Raising a lower bound a few operators at a time: two C–O π bonds and one lone pair of Ti(OH)(CO)₅⁺

Ti(OH)(CO)₅⁺, octahedral at the metal. Bond lengths in Å: C10–O11 1.15. We keep 6 electrons in 7 localized RHF/6-31G orbitals, and freeze the other 94. Filled in the mean field: 1 = sp(O11), 2 = π(C10–O11), 3 = π′(C10–O11). Empty: 4 = π*′(C10–O11), 5 = π*(C10–O11), 6 = outer sp(O11), 7 = outer p(O11). Outer orbitals lie beyond the valence shells.

Let a_p and b_p remove an up and a down electron from orbital p, and E_pq = a_p†a_q + b_p†b_q. Then H = Σ h_pq E_pq + ½ Σ (pq|rs) (E_pq E_rs − δ_qr E_ps) is defined by these rounded integrals, with h_pq = h_qp and (pq|rs) = (qp|rs) = (rs|pq). Any others are set to zero. That can drop small repulsion integrals, apart from their mean field, which we add to h. With that and the rounding, this H is only a model of the active space. Energies are in millihartree.
h11 = −4339, h22 = −3783, h33 = −3724, h44 = −2816, h55 = −2653, h66 = −2284, h77 = −2169, h12 = 1, h13 = 2, h16 = 738, h25 = 660, h27 = 578, h34 = 686, h37 = −183, h45 = −2, h46 = −2, h47 = 136, h57 = −448, h67 = −1
(11|11) = 904, (11|22) = 641, (11|33) = 620, (11|44) = 478, (11|55) = 443, (11|66) = 708, (11|77) = 594, (22|22) = 640, (22|33) = 574, (22|44) = 492, (22|55) = 496, (22|66) = 531, (22|77) = 554, (33|33) = 617, (33|44) = 530, (33|55) = 468, (33|66) = 517, (33|77) = 507, (44|44) = 566, (44|55) = 501, (44|66) = 411, (44|77) = 413, (55|55) = 530, (55|66) = 385, (55|77) = 406, (66|66) = 603, (66|77) = 517, (77|77) = 539
(12|12) = 77, (13|13) = 71, (14|14) = 45, (15|15) = 39, (16|16) = 155, (17|17) = 28, (23|23) = 27, (25|25) = 137, (26|26) = 23, (27|27) = 95, (34|34) = 156, (36|36) = 22, (37|37) = 19, (45|45) = 22, (57|57) = 51, (67|67) = 69
(11|16) = −233, (11|25) = −199, (11|27) = −134, (11|34) = −206, (11|37) = 41, (11|47) = −36, (11|57) = 119, (22|16) = −131, (22|25) = −125, (22|27) = −119, (22|34) = −108, (22|37) = 34, (22|47) = −27, (22|57) = 100, (33|16) = −122, (33|25) = −94, (33|27) = −104, (33|34) = −111, (33|37) = 34, (33|47) = −29, (33|57) = 83, (44|16) = −77, (44|27) = −77, (44|34) = 15, (44|37) = 26, (44|57) = 39, (55|16) = −67, (55|25) = 19, (55|27) = −77, (55|34) = 18, (55|37) = 21, (55|57) = 33, (66|16) = −151, (66|25) = −142, (66|27) = −87, (66|34) = −147, (66|37) = 26, (66|47) = −25, (66|57) = 83, (77|16) = −110, (77|23) = −16, (77|25) = −133, (77|27) = −91, (77|34) = −121, (77|37) = 28, (77|47) = −27, (77|57) = 89
(12|15) = −52, (12|17) = −17, (12|67) = 58, (13|14) = −54, (13|67) = −18, (15|67) = −40, (16|25) = 77, (16|27) = 86, (16|34) = 80, (16|37) = −26, (16|47) = 19, (16|57) = −64, (17|26) = 23, (17|56) = −15, (23|45) = 17, (25|27) = 60, (25|34) = 119, (25|37) = −15, (25|47) = 17, (25|57) = −65, (27|34) = 52, (27|37) = −25, (27|47) = 16, (27|57) = −60, (34|37) = −19, (34|47) = 21, (34|57) = −58, (37|57) = 16

E₀ is the lowest energy of this finite-basis H for 6 electrons with total spin 0. ⟨H⟩ is linear in the moments γ_pq = ⟨E_pq⟩ and Γ(pq|rs) = ⟨E_pq E_rs⟩ − δ_qr γ_ps, the spin-free one- and two-electron reduced density matrices (RDMs). As H is real, we can take the state to be real, with γ_pq = γ_qp and Γ(pq|rs) = Γ(rs|pq) = Γ(qp|sr). Minimizing ⟨H⟩ over all values of the moments that meet a chosen set of necessary conditions is a semidefinite program, and gives a lower bound (the variational 2-RDM method, or bootstrap).

Our operators are the excitations E_pq, the triplet excitations M_pq = √6 b_p†a_q, the singlet pairs S_pq = b_q a_p + b_p a_q, the triplet pairs T_pq = √6 a_q a_p, the hole pairs S† and T†, and c_p = √2 a_p and c†. The square roots only clear fractions. Averaging a state over all directions of its spin leaves γ and Γ unchanged, so we always do so, for trial states too. Then γ and Γ determine the averages of our operators' products. Normal ordering gives
⟨S_pq†S_rs⟩ = Γ(pr|qs) + Γ(ps|qr)
⟨T_pq†T_rs⟩ = Γ(pr|qs) − Γ(ps|qr)
For holes, add 2δ_pq w_rs + 2δ_rs w_pq − δ_ps w_rq − δ_rq w_ps to each Γ(pq|rs), where w = δ − γ.

The N-representability conditions that we impose are:
- Sum rules, two for the number of electrons and one for the total spin: Σ γ_pp = 6, Σ_r Γ(pq|rr) = 5γ_pq and Σ_r Γ(pr|rq) = −γ_pq.
- Box bounds: 0 ≤ γ_pp ≤ 2, 0 ≤ Γ(pp|qq) ≤ 4, and any other γ is within ±1 and Γ within ±2.
- ⟨A†A⟩ ≥ 0 for each single operator A above.
- The square O†O has ⟨O†O⟩ ≥ 0 for every real combination O of the operators in a chosen basis, so that their moment matrix ⟨A†B⟩ is positive semidefinite. It has a block for each type of operator, and the constant 1 counts as type E. Complete blocks give the P (S, T), Q (S†, T†) and G (E, M) conditions.

This H is small enough to diagonalize, so we do that first. To make a trial state, we take the main kets of the exact lowest state, and optimize and round their amplitudes. This trial state, which we don't normalize, gives an upper bound. In its kets, pq creates the singlet pair a_p†b_q† + a_q†b_p†, and pp creates a_p†b_p†.
ψ = 500|11 22 33⟩ − 61|11 22 44⟩ − 50|11 33 55⟩ − 40|11 25 34⟩ − 22|22 33 66⟩ + 15|11 22 34⟩ + 13|11 25 33⟩ − 13|11 33 77⟩ − 12|22 33 44⟩ + 11|11 25 44⟩ − 11|11 33 57⟩ − 11|16 22 34⟩ − 11|16 25 33⟩ + 10|11 34 55⟩ − 10|22 33 55⟩ − 8|11 27 33⟩ + 8|11 44 55⟩ − 7|11 27 34⟩ − 7|16 27 33⟩ + 4|11 22 47⟩ − 4|11 23 77⟩ − 4|11 33 66⟩ + 4|11 44 57⟩ + 4|12 33 67⟩ − 4|22 33 77⟩ + 3|16 22 37⟩ + 3|16 25 44⟩ + 3|16 34 55⟩ + 3|22 44 66⟩ + 3|33 55 66⟩ + 2|11 25 37⟩ + 2|16 27 44⟩ + 2|16 34 57⟩ − 2|16 44 55⟩ + 2|22 34 55⟩ + 2|25 33 44⟩ + 2|25 34 66⟩
Its energy is U ≈ −14649.703, and its correlation energy, counted from its first ket, is 109. The orbitals hold 1.99, 1.94, 1.94, 0.06, 0.05, 0.01 and 0.01 electrons. By the gap we mean U minus the lower bound, and by a gain or loss a rise or fall of the lower bound. We also solve with complete blocks beforehand, and use that bound and E₀ to judge our progress and decide when to stop.

We start with these operators in the basis:
Complete blocks: E, M
The bound is then −14670.08.

At each step we look for single operators or small groups that would rule out the current minimizer, and shortlist them, mainly by cheap estimates that use ψ. We try each candidate by solving again, and keep the one that raises the bound most per operator. Those that we show or work through are picked afterwards: the winner, and a sample that favours large gains and violations. Choices are made before rounding, and ties or very near ties are broken arbitrarily. Gains, losses and computed bounds follow from the rounded gaps, so a very small gain or loss shows as zero. Moments, matrix entries, weights and other diagnostics are each rounded from unrounded values, so they can disagree in the last digits, or show as zero when small. Numbers are computed in floating point unless they are called proved. Proved bounds are rounded outwards, and the windows between them come from the printed numbers, as do percentages. By the minimizer we mean the optimal moments, taken near their analytic centre if they aren't unique.

In tables, O combines the new operators, and perhaps some already in the basis, so that its square has a negative average at the minimizer.

Steps 1 and 2, showing only what we keep:
step | gap | add | O | ⟨O†O⟩ | in ψ | gain
1 | 20.38 | S11†, S33†, S44†, S66† | S11† + 0.9 S33† + 0.2 S44† + 0.1 S66† | −0.14 | 0.038 | 3.60
2 | 16.78 | S55†, S77† | S11† + 0.06 S55† + 0.06 S66† + 0.05 S44† + 0.04 S77† | −0.018 | 0.015 | 1.61

The dual solution is a certificate: it writes ⟨H⟩ as the bound plus nonnegative terms, such as weighted squares. A term's slack is its value in ψ, so the slacks add up to the gap and show where the bound, or ψ, falls short. In a tight certificate, an operator's square can therefore have a large weight only if the operator nearly annihilates ψ. A certificate's split into squares isn't unique, so squares that we quote in different places can come from different splits. If a square averages to −v at the minimizer, forcing it up to zero should raise the bound by about kv²/2, where k is its stiffness. A new operator often gains more than that, since it allows other squares too. One extra solve gives the stiffness of every square: 1/k = gᵀ(∇²Φ)⁻¹g, where g is the gradient of that average with respect to the independent moments, and Φ = −μ Σ log det is the interior-point solver's barrier, summed over the blocks and scalar inequalities, at the central path's point with μ = gap/200.

Step 3. The gap is 15.17. We try 19 candidates, and show 9.
The off-diagonal moments that lower the minimizer's energy most, relative to ψ, are Γ(11|25) = 0.070 (0.050 in ψ; coefficient −398 in ⟨H⟩, counting every term with this moment), Γ(25|25) = −0.24 (−0.19 in ψ; coefficient 137 in ⟨H⟩) and Γ(25|34) = −0.323 (−0.304 in ψ; coefficient 238 in ⟨H⟩).
add | lowest eigenvector of the enlarged matrix | eigenvalue −v | eigenvector's square in ψ | k | kv²/2 | gain
S11, S33, S66 | S66 + 0.05 S11 + 0.04 S33 | −0.017 | 0.0078 | 4500 | 0.65 | 0.69
S11, S66 | S66 + 0.06 S11 | −0.010 | 0.0008 | 5400 | 0.27 | 0.23
S22, S55, S77 | 0.7 S77 + 0.7 S55 + 0.1 S22 | −0.028 | 0.0073 | 660 | 0.26 | 0.30
S22† | 0.7 S22† + 0.6 S11† + 0.2 S33† + 0.1 S55† + … | −0.034 | 0.019 | 720 | 0.42 | 0.77
S27† | S11† + 0.2 S33† − 0.1 S27† + 0.06 S44† + … | −0.0011 | 0.0079 | 21000 | 0.01 | 0.05
S34† | 0.7 S11† + 0.6 S33† − 0.4 S34† + 0.09 S44† + … | −0.016 | 0.012 | 2700 | 0.35 | 0.83
S47† | S33† + 0.1 S44† + 0.1 S11† − 0.03 S47† + … | −0.0017 | 0.020 | 4100 | 0.01 | 0.05
T16, T27 | 0.7 T16 + 0.7 T27 | −0.0063 | 0.00061 | 9200 | 0.18 | 0.26
T16, T27, T37 | 0.8 T27 + 0.6 T16 − 0.3 T37 | −0.0086 | 0.00050 | 10000 | 0.37 | 0.78
We keep S34†, which puts a singlet pair into π′(C10–O11) and π*′(C10–O11). Since S34† puts an electron into the nearly full π′(C10–O11), it nearly annihilates ψ, and its square averages to only 0.059 there. The new certificate has S34† in the square of S11† + 0.55 S33† − 0.22 S34† + 0.11 S44† + …, with weight 92, and its cross terms with S34† supply −81 of the coefficient −108 of Γ(13|14) in ⟨H⟩.

Step 4. The gap is 14.34. We try 16 candidates, and show 6.
Terms with most slack, taking at most one from each block: the square of E34 + 0.99 E25 + 0.96 E16 − 1.46 + … with weight 158 has 2.4; the square of S11† + 0.42 S33† − 0.19 S34† + 0.1 S44† + … with weight 116 has 1.2; the square of M27 + 0.75 M16 − 0.55 M57 + 0.44 M11 + … with weight 83 has 1.1.
The minimizer has Γ(12|15) = 0.014 (0.002 in ψ; coefficient −104 in ⟨H⟩) and Γ(14|14) = −0.08 (−0.04 in ψ; coefficient 45 in ⟨H⟩). For A = S11†, B = S25†, C = S44† and D = S66†,
⟨A†A⟩ = 4 − 4γ11 + 2Γ(11|11) = 0.0285
⟨A†B⟩ = 2Γ(12|15) = 0.0276, ⟨B†B⟩ = 2 − γ22 − γ55 + Γ(22|55) + Γ(25|52) = 0.064
⟨A†C⟩ = 2Γ(14|14) = −0.170, ⟨B†C⟩ = 2Γ(24|54) = 0.003, ⟨C†C⟩ = 4 − 4γ44 + 2Γ(44|44) = 3.79
⟨A†D⟩ = 2Γ(16|16) = −0.212, ⟨B†D⟩ = 2Γ(26|56) = 0.000, ⟨C†D⟩ = 2Γ(46|46) = 0.00, ⟨D†D⟩ = 4 − 4γ66 + 2Γ(66|66) = 3.95
So O = A − 0.4B + 0.05C + 0.05D has ⟨O†O⟩ = −0.0023, against 0.011 in ψ.
Adding S25† would give the enlarged matrix the lowest eigenvalue −0.0076, whose eigenvector's square has stiffness 4700, which suggests a gain of 0.14. It gains 0.35.
Other candidates:
add | eigenvector | −v | in ψ | k | kv²/2 | gain
S11, S66 | S66 + 0.05 S11 | −0.0094 | 0.00067 | 5600 | 0.25 | 0.22
S16† | 0.7 S33† + 0.5 S11† − 0.3 S34† − 0.3 S16† + … | −0.0011 | 0.012 | 16000 | 0.01 | 0.07
S22† | 0.7 S22† + 0.6 S11† + 0.3 S33† + 0.1 S55† + … | −0.028 | 0.018 | 680 | 0.27 | 0.51
T16, T27, T37 | 0.8 T27 + 0.5 T16 − 0.4 T37 | −0.0084 | 0.00064 | 10000 | 0.35 | 0.73
T17, T26 | 0.7 T17 + 0.7 T26 | −0.0063 | 0.0029 | 8900 | 0.18 | 0.29
We keep S22†, which puts a singlet pair into π(C10–O11). Since S22† puts an electron into the nearly full π(C10–O11), it nearly annihilates ψ, and its square averages to only 0.050 there. The new certificate has S22† in the square of S11† + 0.21 S22† − 0.1 S34† + 0.06 S66† + …, with weight 104, and its cross terms with S22† supply 5.5 of the coefficient 23 of Γ(26|26) in ⟨H⟩.

Step 5. The gap is 13.83. We try 34 candidates, and show 8.
(a) The minimizer has Γ(13|13) = 0.017 (0.006 in ψ; coefficient 71 in ⟨H⟩) and Γ(12|15) = 0.012 (0.002 in ψ; coefficient −104 in ⟨H⟩). For A = S11†, B = S33†, C = S22† and D = S25†,
⟨A†A⟩ = 4 − 4γ11 + 2Γ(11|11) = 0.0274
⟨A†B⟩ = 2Γ(13|13) = 0.0349, ⟨B†B⟩ = 4 − 4γ33 + 2Γ(33|33) = 0.0821
⟨A†C⟩ = 2Γ(12|12) = 0.0217, ⟨B†C⟩ = 2Γ(23|23) = −0.0126, ⟨C†C⟩ = 4 − 4γ22 + 2Γ(22|22) = 0.070
⟨A†D⟩ = 2Γ(12|15) = 0.0247, ⟨B†D⟩ = 2Γ(23|53) = 0.0010, ⟨C†D⟩ = −2γ25 + 2Γ(22|25) = 0.0233, ⟨D†D⟩ = 2 − γ22 − γ55 + Γ(22|55) + Γ(25|52) = 0.065
So O = A − 0.5B − 0.3C − 0.3D has ⟨O†O⟩ = −0.0020, against 0.021 in ψ.
Adding S25† would give eigenvalue −0.0091 and stiffness 3700, so we expect 0.15. It gains 0.41.
(b) The minimizer has Γ(66|66) = 0.0005 (0.004 in ψ), Γ(16|16) = −0.102 (−0.087 in ψ; coefficient 155 in ⟨H⟩) and Γ(11|11) = 1.98. For O = S66 + 0.05 S11,
⟨O†O⟩ = 2Γ(66|66) + 0.005Γ(11|11) + 0.2Γ(16|16) = 0.0010 + 0.0099 − 0.0204 = −0.0095, against 0.0005 in ψ.
Adding S11 and S66 would give eigenvalue −0.010 and stiffness 6400, so we expect 0.32. They gain 0.29.
Gains from other candidates: S22, S55 and S77 → 0.34; S22 and S77 → 0.11; T12 and T67 → 0.01; T15, T17 and T26 → 0.55; T16, T27 and T37 → 1.07; T25 and T27 → 0.03.
We keep S25†, which puts a singlet pair into π(C10–O11) and π*(C10–O11).

Step 6. The gap is 13.42. We try 33 candidates, and show 8.
The minimizer has Γ(57|57) = −0.002 (0.005 in ψ; coefficient 51 in ⟨H⟩), Γ(27|27) = −0.082 (−0.049 in ψ; coefficient 95 in ⟨H⟩), Γ(25|25) = −0.220 (−0.190 in ψ; coefficient 137 in ⟨H⟩), Γ(22|22) = 1.91, Γ(55|55) = 0.022 and Γ(77|77) = 0.001. For O = S55 + S77 + 0.2 S22,
⟨O†O⟩ = 2Γ(55|55) + 2Γ(77|77) + 0.08Γ(22|22) + 4Γ(57|57) + 0.8Γ(25|25) + 0.8Γ(27|27) = 0.044 + 0.002 + 0.153 − 0.008 − 0.176 − 0.066 = −0.051, against 0.030 in ψ.
Adding S22, S55 and S77 would give eigenvalue −0.028 and stiffness 720, so we expect 0.28. They gain 0.37.
Other candidates:
add | eigenvector | −v | in ψ | k | kv²/2 | gain
S11, S66 | S66 + 0.05 S11 | −0.0086 | 0.00048 | 6600 | 0.24 | 0.26
S33, S44, S66 | 0.7 S66 + 0.7 S44 + 0.1 S33 | −0.024 | 0.017 | 500 | 0.14 | 0.17
S33, S66 | S66 + 0.04 S33 | −0.0055 | 0.015 | 5600 | 0.08 | 0.10
S16† | 0.6 S33† + 0.6 S11† − 0.3 S16† − 0.3 S34† + … | −0.0013 | 0.010 | 19000 | 0.02 | 0.10
S57† | S22† − 0.2 S25† + 0.2 S33† + 0.04 S57† + … | −0.0037 | 0.012 | 3300 | 0.02 | 0.05
T16, T27, T37 | 0.8 T27 + 0.6 T16 − 0.3 T37 | −0.010 | 0.0004 | 14000 | 0.70 | 1.12
T17, T26 | 0.7 T17 + 0.7 T26 | −0.0068 | 0.0030 | 12000 | 0.28 | 0.51
We keep T16, T27 and T37.

Step 7. The gap is 12.30. We try 40 candidates, and show 4.
Slack in each block or other part of the certificate, leaving out any that rounds to zero: E 6.3, M 4.2, S† 1.5, T 0.3.
Gains from some candidates: S11, S33, S44 and S66 → 1.10; S11 and S66 → 0.39; S33 and S66 → 0.20; S57† → 0.07.
A larger group can help where its members can't. So when progress is slow, we may also add many of a block's operators at once, and repeatedly drop those that the certificate needs least. Of the groups along the way that are small enough for one step (never over 14) and keep over 15% of the gain that the pruning starts with, we take the one that gains most per operator. Blocks that are hardly violated or lack fewer than four operators are left out. A dash means that the operators added gain too little to be worth pruning, or that pruning left no such group.
block | lowest eigenvalue if complete | missing operators | gain from all | group left by pruning | its gain | per operator
S | −0.071 | 28 | 3.85 | S11, S33, S66 | 0.94 | 0.31
S† | −0.0053 | 19 | 0.50 | – | – | –
T | −0.010 | 18 | 1.01 | T17, T26 | 0.45 | 0.23
We keep S11, S33 and S66.

Step 8. The gap is 11.36. We try 43 candidates, and show 9.
Off the diagonal, the energy is lowered most by Γ(11|34) = 0.082 (0.065 in ψ; coefficient −412 in ⟨H⟩), Γ(25|34) = −0.322 (−0.304 in ψ; coefficient 238 in ⟨H⟩) and γ16 = −0.0053 (−0.0027 in ψ; coefficient 1476 in ⟨H⟩).
The minimizer has Γ(37|37) = −0.057 (0.00 in ψ; coefficient 19 in ⟨H⟩), Γ(47|47) = −0.0045 (0.000 in ψ; coefficient 0 in ⟨H⟩), Γ(34|34) = −0.252 (−0.232 in ψ; coefficient 156 in ⟨H⟩), Γ(33|33) = 1.91, Γ(35|35) = 0.03, Γ(44|44) = 0.033, Γ(45|45) = −0.012, Γ(55|55) = 0.02, Γ(57|57) = −0.001 and Γ(77|77) = 0.002. For O = S44 + 0.9 S77 + 0.2 S33 + 0.2 S55,
⟨O†O⟩ = 2Γ(44|44) + 1.62Γ(77|77) + 0.08Γ(33|33) + 0.08Γ(55|55) + 3.6Γ(47|47) + 0.8Γ(34|34) + 0.8Γ(45|45) + 0.72Γ(37|37) + 0.72Γ(57|57) + 0.16Γ(35|35) = 0.224 (diagonal) − 0.264 (cross terms) = −0.040, against 0.041 in ψ.
Adding S44, S55 and S77 would give eigenvalue −0.044 and stiffness 380, so we expect 0.37. They gain 0.47, and separately they gain 0.16, 0.01 and 0.16.
Other candidates:
add | eigenvector | −v | in ψ | k | kv²/2 | gain
S12, S15, S67 | S67 − 0.2 S15 + 0.06 S12 + … | −0.0038 | 0.0028 | 11000 | 0.08 | 0.07
S22 | S66 + 0.05 S11 + 0.04 S22 + 0.03 S33 | −0.0049 | 0.0070 | 13000 | 0.16 | 0.26
S22, S55, S77 | 0.7 S55 + 0.5 S66 + 0.5 S77 + 0.1 S22 + … | −0.044 | 0.0087 | 630 | 0.61 | 0.98
S44 | 0.8 S44 + 0.6 S66 + 0.1 S33 + 0.06 S11 | −0.022 | 0.0080 | 480 | 0.12 | 0.16
S44, S77 | 0.7 S44 + 0.6 S77 + 0.4 S66 + 0.1 S33 + … | −0.039 | 0.011 | 390 | 0.30 | 0.39
S77 | 0.7 S66 + 0.7 S77 + 0.05 S11 + 0.04 S33 | −0.0081 | 0.010 | 3200 | 0.10 | 0.16
S57† | 0.9 S22† + 0.3 S11† − 0.2 S25† + 0.05 S57† + … | −0.0046 | 0.010 | 5500 | 0.06 | 0.12
T17, T26, T36 | 0.7 T17 + 0.6 T26 − 0.2 T36 + … | −0.0083 | 0.0022 | 9900 | 0.34 | 0.46
We keep S22, S55 and S77. To see why S55 and S22 go together, note that S55|11 33 55⟩ = S22|11 22 33⟩. These kets have amplitudes −50 and 500 in ψ, so they cancel in S55 + 0.1 S22. Its square averages to 0.0060 in ψ, against 0.044 for S55 alone. The new certificate has S22 in the square of S66 + 0.97 S55 + 0.81 S77 + 0.15 S22 + …, with weight 17, and its cross terms with S22 supply 10 of the coefficient 23 of Γ(26|26) in ⟨H⟩.

Step 9. The gap is 10.38. We try 37 candidates.
Terms with most slack: the square of E34 + 0.92 E25 + 0.79 E44 − 1.49 + … with weight 179 has 2.2; the square of M27 + 0.55 M16 + 0.28 M11 + 0.24 M55 + … with weight 107 has 0.7.
As a check, we then solve for each operator not yet in block S, with these gains: S12 → 0.00; S13 → 0.00; S14 → 0.00; S15 → 0.00; S16 → 0.10; S17 → 0.00; S23 → 0.03; S24 → 0.01; S25 → 0.15; S26 → 0.00; S27 → 0.11; S34 → 0.02; S35 → 0.00; S36 → 0.00; S37 → 0.00; S44 → 0.29; S45 → 0.01; S46 → 0.00; S47 → 0.00; S56 → 0.00; S57 → 0.06; S67 → 0.00.
And for each not yet in block S†: S12† → 0.00; S13† → 0.00; S14† → 0.00; S15† → 0.00; S16† → 0.19; S17† → 0.00; S23† → 0.01; S24† → 0.00; S26† → 0.00; S27† → 0.04; S35† → 0.00; S36† → 0.00; S37† → 0.00; S45† → 0.00; S46† → 0.00; S47† → 0.03; S56† → 0.00; S57† → 0.26; S67† → 0.00.
The best of these is also the best of our candidates. We keep S44, which takes a singlet pair from π*′(C10–O11). Note that S44|11 22 44⟩ = S33|11 22 33⟩. These kets have amplitudes −61 and 500 in ψ, so they cancel in S44 + 0.12 S33. Its square averages to 0.0078 in ψ, against 0.064 for S44 alone. The new certificate has S44 in the square of S44 + 0.19 S66 + 0.14 S33 + 0.05 S55 + …, with weight 29, and its cross terms with S44 supply 5.2 of the coefficient 22 of Γ(45|45) in ⟨H⟩.

Step 10. The gap is 10.09. We try 40 candidates, and show 9.
The minimizer has Γ(12|76) = −0.010 (−0.006 in ψ; coefficient 116 in ⟨H⟩) and Γ(16|72) = 0.0118 (0.0094 in ψ; coefficient 172 in ⟨H⟩). For A = T17 and B = T26,
⟨A†A⟩ = Γ(11|77) − Γ(17|71) = 0.012
⟨A†B⟩ = Γ(12|76) − Γ(16|72) = −0.0216, ⟨B†B⟩ = Γ(22|66) − Γ(26|62) = 0.022
So O = A + 0.8B has ⟨O†O⟩ = −0.0085, against 0.0045 in ψ.
Adding T17 and T26 would give eigenvalue −0.0052 and stiffness 12000, so we expect 0.16. They gain 0.26, though neither helps alone.
Other candidates:
add | eigenvector | −v | in ψ | k | kv²/2 | gain
S12, S67 | S67 + 0.06 S12 + … | −0.0043 | 0.0020 | 16000 | 0.15 | 0.14
S16, S34 | 0.8 S44 + 0.4 S16 + 0.3 S34 + 0.3 S77 + … | −0.0091 | 0.0057 | 4900 | 0.20 | 0.44
S45 | 0.7 S77 + 0.5 S66 + 0.4 S45 + 0.3 S44 + … | −0.0017 | 0.0060 | 2400 | <0.01 | 0.01
S56, S67 | 0.8 S56 − 0.6 S67 − 0.05 S44 + … | −0.0019 | 0.00023 | 8800 | 0.02 | 0.02
S16† | 0.6 S33† − 0.4 S16† + 0.4 S11† + 0.4 S22† + … | −0.0043 | 0.0066 | 6000 | 0.06 | 0.21
S57† | 0.8 S22† + 0.4 S11† − 0.3 S25† + 0.05 S57† + … | −0.0057 | 0.0048 | 7100 | 0.12 | 0.21
T16†, T34†, T37† | T34† + 0.3 T16† − 0.08 T37† | −0.00088 | 0.0011 | 6000 | <0.01 | 0.01
T25†, T34†, T37† | T34† + 0.2 T25† − 0.08 T37† | −0.00050 | 0.0013 | 6600 | <0.01 | 0.00
We keep S16 and S34.

Step 11. The gap is 9.65. We try 43 candidates, and show 6.
add | eigenvector | −v | in ψ | k | kv²/2 | gain
S12, S67 | S67 + 0.06 S12 + … | −0.0056 | 0.0020 | 16000 | 0.25 | 0.20
S25 | 0.8 S55 − 0.4 S44 + 0.3 S25 − 0.2 S34 + … | −0.0054 | 0.0041 | 4400 | 0.06 | 0.10
S27 | 0.7 S55 + 0.6 S27 + 0.3 S16 + 0.2 S66 + … | −0.0037 | 0.0034 | 14000 | 0.10 | 0.17
S57† | 0.9 S22† + 0.4 S11† − 0.3 S25† + 0.05 S57† + … | −0.0054 | 0.0045 | 6900 | 0.10 | 0.19
T12, T17, T26 | 0.8 T17 + 0.6 T26 + 0.01 T12 + … | −0.0055 | 0.0019 | 13000 | 0.20 | 0.35
T25†, T34†, T37† | T34† + 0.2 T25† − 0.08 T37† | −0.0010 | 0.0015 | 6100 | <0.01 | 0.00
We keep S57†, which puts a singlet pair into π*(C10–O11) and outer p(O11).

Step 12. The gap is 9.46. We try 44 candidates, and show 6.
add | eigenvector | −v | in ψ | k | kv²/2 | gain
S25 | 0.9 S55 + 0.3 S25 − 0.3 S44 + 0.2 S66 + … | −0.0053 | 0.0035 | 5200 | 0.07 | 0.13
S27 | 0.7 S55 + 0.6 S27 + 0.3 S16 + 0.2 S66 + … | −0.0038 | 0.0030 | 14000 | 0.10 | 0.17
S16† | 0.6 S33† + 0.6 S22† − 0.4 S16† + 0.3 S11† + … | −0.0030 | 0.0050 | 7300 | 0.03 | 0.14
T17, T26 | 0.8 T17 + 0.6 T26 + … | −0.0049 | 0.0028 | 12000 | 0.14 | 0.25
T17, T26, T36 | 0.8 T17 + 0.6 T26 − 0.2 T36 + … | −0.0060 | 0.0021 | 12000 | 0.22 | 0.39
T34†, T37† | T34† − 0.09 T37† | −0.00058 | 0.00072 | 7400 | <0.01 | 0.00
We keep S27, which takes a singlet pair from π(C10–O11) and outer p(O11). The new certificate has S27 in the square of S55 + 0.84 S27 + 0.44 S16 + 0.28 S77 + …, with weight 39, and its cross terms with S27 supply 29 of the coefficient 116 of Γ(12|67) in ⟨H⟩.

Step 13. The gap is 9.29. We try 43 candidates, and show 5.
Gains from some candidates: S45 → 0.03; S12†, S13† and S67† → 0.00; S16† → 0.14; T17 and T26 → 0.25; T25†, T34† and T37† → 0.01.
We again try pruning whole blocks.
block | lowest eigenvalue if complete | missing operators | gain from all | group left by pruning | its gain | per operator
S | −0.0084 | 18 | 0.93 | S12, S23, S25, S45, S67 | 0.50 | 0.10
S† | −0.0052 | 18 | 0.33 | – | – | –
T | −0.0071 | 18 | 0.85 | T12, T17, T26, T36 | 0.54 | 0.14
T† | −0.0042 | 21 | 0.03 | – | – | –
We keep S16†, which puts a singlet pair into sp(O11) and outer sp(O11).

Step 14. The gap is 9.15. We try 44 candidates, and show 6.
Slack by part: E 5.2, M 2.1, S 0.9, S† 0.7, T 0.3.
add | eigenvector | −v | in ψ | k | kv²/2 | gain
S23†, S35†, S45†, S47† | 0.7 S33† − 0.6 S23† + 0.3 S11† + 0.3 S22† + … | −0.0035 | 0.0048 | 3500 | 0.02 | 0.11
T12, T17, T26 | 0.8 T17 + 0.6 T26 + 0.011 T12 + … | −0.0055 | 0.0019 | 14000 | 0.21 | 0.34
T12, T17, T26, T36 | 0.8 T17 + 0.6 T26 − 0.2 T36 + 0.011 T12 + … | −0.0066 | 0.0013 | 14000 | 0.30 | 0.54
T17, T26 | 0.8 T17 + 0.6 T26 + … | −0.0048 | 0.0028 | 13000 | 0.15 | 0.25
T25 | 0.7 T25 + 0.7 T27 − 0.2 T37 − 0.05 T16 | −0.0032 | 0.0018 | 8300 | 0.04 | 0.11
T25†, T27†, T34†, T37† | 0.9 T34† + 0.4 T25† − 0.08 T37† + 0.07 T27† | −0.0027 | 0.0018 | 5300 | 0.02 | 0.02
We keep T12, T17, T26 and T36.

With 28 operators added, the bound is −14658.31 and the gap is 8.61. We stop here, because little is left to gain in this way.

To judge what completing one block would gain, we can add up kv²/2 over the negative eigenvectors that it would have at the last minimizer:
block | lowest eigenvalue | Σ kv²/2 | gain
S | −0.0094 | 0.21 | 0.82
S† | −0.0031 | 0.03 | 0.20
T | −0.0059 | 0.13 | 0.29
T† | −0.0014 | <0.01 | 0.00
Completing every block, which gives all of P, Q and G, would leave a gap of 7.48. Adding the T1 and T2 conditions as well, ⟨O†O + OO†⟩ ≥ 0 for every cubic O, would leave 1.845.

A cheaper search takes the candidate with the highest score per operator at each step, without trying the others. Let −v be the lowest eigenvalue that the candidate's block would have at the minimizer, and s the average in ψ of that eigenvector's square. To offset the factors √6, we divide the violations in blocks M, T and T† by 3 before comparing them. From the same start, each score picks up to 15 operators, and stops sooner if it finds no candidate that fits. These are its picks, and the gap after each:
By the violation v: S11†, S33†, S44† and S66† → 16.78; S22†, S55† and S77† → 14.40; S34† → 13.83; S11, S33, S44 and S66 → 12.95; S77 → 12.82; S22 and S55 → 11.89.
By the relative violation v/(v + s): T16 and T27 → 19.92; T37 → 19.41; T17 and T26 → 18.79; T36 → 18.65; T12 → 18.53; T67 → 18.53; T13 → 18.51; T25 → 18.50; T34 → 18.48; S22 and S77 → 18.35; S55 → 18.05; S11 → 17.59.
By their product v²/(v + s): S11†, S33†, S44† and S66† → 16.78; S22†, S55† and S77† → 14.40; S22, S55 and S77 → 14.10; S11 and S66 → 13.34; S33 and S44 → 12.59; S34† → 11.89.
By the estimate kv²/2, capped at gap × v/(v + s): S11†, S33†, S44† and S66† → 16.78; S77† → 15.99; S55† → 15.17; S22† → 14.40; S11, S33 and S66 → 13.59; S22 → 13.11; S34† → 12.58; T16, T27 and T37 → 11.59.
The search above, which also added many operators at once and pruned them, left 11.36 after 15 operators.

The sum-of-squares certificate for the conditions that we chose, rounded to rational numbers and verified in exact arithmetic, proves E₀ ≥ −14658.32. These are some of its main squares:
weight | operator | slack
612 | E16 + 0.35 E27 + 0.14 E34 + 0.18 + … | 0.8
288 | E27 − 0.3 E37 − 0.21 E57 + 0.2 E25 + … | 0.5
250 | E34 + 0.46 E55 + 0.43 E44 − 0.61 + … | 1.4
204 | E25 − 0.49 E57 + 0.4 E44 − 0.68 + … | 0.6
53 | S44 + 0.38 S16 + 0.29 S34 + 0.12 S33 + … | 0.2
43 | M44 + 0.95 M33 − 0.24 M55 − 0.21 M22 + … | 0.2
The sum M33 + M44 is √6 times the spin-lowering operator of π′(C10–O11) and π*′(C10–O11) together, whose spins largely cancel: its square averages to 0.0013 in ψ, against 0.088 for M44 alone.

With the trial state, we have proved −14658.32 ≤ E₀ ≤ −14649.70, a window of 8.62, or 7.9% of ψ's correlation energy. Our earlier diagonalization gave E₀ ≈ −14651.13, so the lower bound is off by 7.19 and the upper by 1.43.